Bottom of the lowest band, from local energies, in a one-dimensional lattice without a centre of inversion

A particle in the infinite continuum has H = −∇² + V, where

V = −4 C₁ − 3 C₂ − 3 C₃ − 4 C₄
C₁ = cos 2x
C₂ = sin 2x
C₃ = cos 3x
C₄ = sin 3x

Here x is the position times the lattice's wave number b, and energies are in units of ħ²b²/2m. Bound the least energy E₀, which is measured from V's mean.

Bounds are rounded outwards (lower ones down, upper ones up). Percentages come from the printed numbers.

Term by term V ≥ −(4×1 + 3×1 + 3×1 + 4×1) = −14, and subdividing the cell proves V ≥ v = −10. To improve on E₀ ≥ −10, write H = (∇ + ∇S)†·(∇ + ∇S) + ε, with S real and periodic. Here ε = V + ∇²S − |∇S|² is the local energy of exp(−S). The first term is nonnegative and annihilates exp(−S), so min ε ≤ E₀ ≤ max ε (Barta).

Build S from C₁, C₂, C₃ and C₄. Each symmetrized wave C below has −∇²C = tC, so its coefficient in ∇Cᵢ·∇Cⱼ is that in CᵢCⱼ times (tᵢ + tⱼ − t)/2.

wave | t | size at most
C₁ | 4 | 1
C₂ | 4 | 1
C₃ | 9 | 1
C₄ | 9 | 1
C₅ = cos x | 1 | 1
C₆ = sin x | 1 | 1
C₇ = cos 4x | 16 | 1
C₈ = sin 4x | 16 | 1
C₉ = cos 5x | 25 | 1
C₁₀ = sin 5x | 25 | 1
C₁₁ = cos 6x | 36 | 1
C₁₂ = sin 6x | 36 | 1

C₁² = 1/2 + (1/2) C₇, so |∇C₁|² = 2 − 2 C₇
C₁C₂ = (1/2) C₈, so ∇C₁·∇C₂ = −2 C₈
C₁C₃ = (1/2) C₅ + (1/2) C₉, so ∇C₁·∇C₃ = 3 C₅ − 3 C₉
C₁C₄ = (1/2) C₆ + (1/2) C₁₀, so ∇C₁·∇C₄ = 3 C₆ − 3 C₁₀
C₂² = 1/2 − (1/2) C₇, so |∇C₂|² = 2 + 2 C₇
C₂C₃ = −(1/2) C₆ + (1/2) C₁₀, so ∇C₂·∇C₃ = −3 C₆ − 3 C₁₀
C₂C₄ = (1/2) C₅ − (1/2) C₉, so ∇C₂·∇C₄ = 3 C₅ + 3 C₉
C₃² = 1/2 + (1/2) C₁₁, so |∇C₃|² = 9/2 − (9/2) C₁₁
C₃C₄ = (1/2) C₁₂, so ∇C₃·∇C₄ = −(9/2) C₁₂
C₄² = 1/2 − (1/2) C₁₁, so |∇C₄|² = 9/2 + (9/2) C₁₁

For S = s₁C₁ + s₂C₂ + s₃C₃ + s₄C₄, ε has mean −2 s₁² − 2 s₂² − 4.5 s₃² − 4.5 s₄², and its terms include C₁ times −4 − 4 s₁, C₂ times −3 − 4 s₂, C₃ times −3 − 9 s₃ and C₄ times −4 − 9 s₄.

The coefficients −1, −0.75, −1/3 and −4/9 would make ∇²S cancel V. Tuned for a term-by-term estimate, S = −0.001 C₁ − 0.001 C₂ − 0.33 C₃ − 0.33 C₄ gives
ε = −0.980104 − 3.996 C₁ − 2.996 C₂ − 0.03 C₃ − 1.03 C₄ − 0.00396 C₅ + 0.000004 C₈ + 0.00396 C₁₀ + 0.9801 C₁₂.
The waves add up to at most 9.041 in size, so E₀ ≥ −10.03, which is no better than v.

Tuned for the true minimum, S = −0.71 C₁ − 0.5 C₂ − 0.086 C₃ − 0.13 C₄ gives
ε = −1.617532 − 1.16 C₁ − C₂ − 2.226 C₃ − 2.83 C₄ − 0.75636 C₅ − 0.2958 C₆ + 0.5082 C₇ + 1.42 C₈ − 0.02364 C₉ + 0.8118 C₁₀ − 0.042768 C₁₁ + 0.10062 C₁₂.
At x = 0, ε ≈ −5.32, and subdivision proves −5.33 ≤ ε ≤ 3.8 everywhere.

Since min ε is concave in S, it can be maximized numerically, and then proved by subdivision. The listed waves join S in order of their terms' sizes in the last ε above. The shortfall is measured from the upper end of −4.809551 ≤ E₀ ≤ −4.809550, which Ritz's method and a Schur complement give in 53 fully symmetric functions (the ground state is positive, so it has that symmetry).

waves in S | rounded coefficients of C₁, C₂, C₃, C₄ | E₀ ≥ | relative shortfall | time
C₁, C₂, C₃ and C₄ | −0.71, −0.50, −0.086, −0.13 | −5.32 | 11% | 32 ms
+ C₈, C₁₀ | −0.82, −0.56, −0.12, −0.22 | −4.96 | 3.1% | 36 ms
+ C₅, C₆, C₇ | −0.48, −0.36, −0.061, −0.074 | −4.8120 | 0.051% | 59 ms
+ C₉, C₁₁, C₁₂ | −0.39, −0.30, −0.098, −0.11 | −4.80984 | 0.0060% | 74 ms

Second-order perturbation theory gives −4²×(1/2)/4 − 3²×(1/2)/4 − 3²×(1/2)/9 − 4²×(1/2)/9 ≈ −4.514, which is provably too high, by about 6.1% of |E₀|.

Scale V by λ, and compare the first row's bound and relative shortfall with those of the Schur complement on the 7 functions of least t, which lowers λV among the rest to a floor proved afresh for each λ. Barta's bounds use the unrounded coefficients.

λ | E₀ at most | floor of λV | rounded coefficients in S | Barta | Schur
0.25 | −0.3348 | −2.5 | −0.23, −0.18, −0.055, −0.071 | −0.669 (99.8%) | −0.3364 (0.48%)
1 | −4.809550 | −10 | −0.71, −0.50, −0.086, −0.13 | −5.32 (11%) | −5.18 (7.7%)
4 | −29.07 | −40 | −1.8, −1.2, −0.11, −0.19 | −29.56 (1.7%) | −37.8 (30%)
16 | −137.65 | −160 | −3.9, −2.8, −0.17, −0.27 | −138.11 (0.33%) | −188 (37%)

Barta's bound is the higher only at λ = 4 and 16.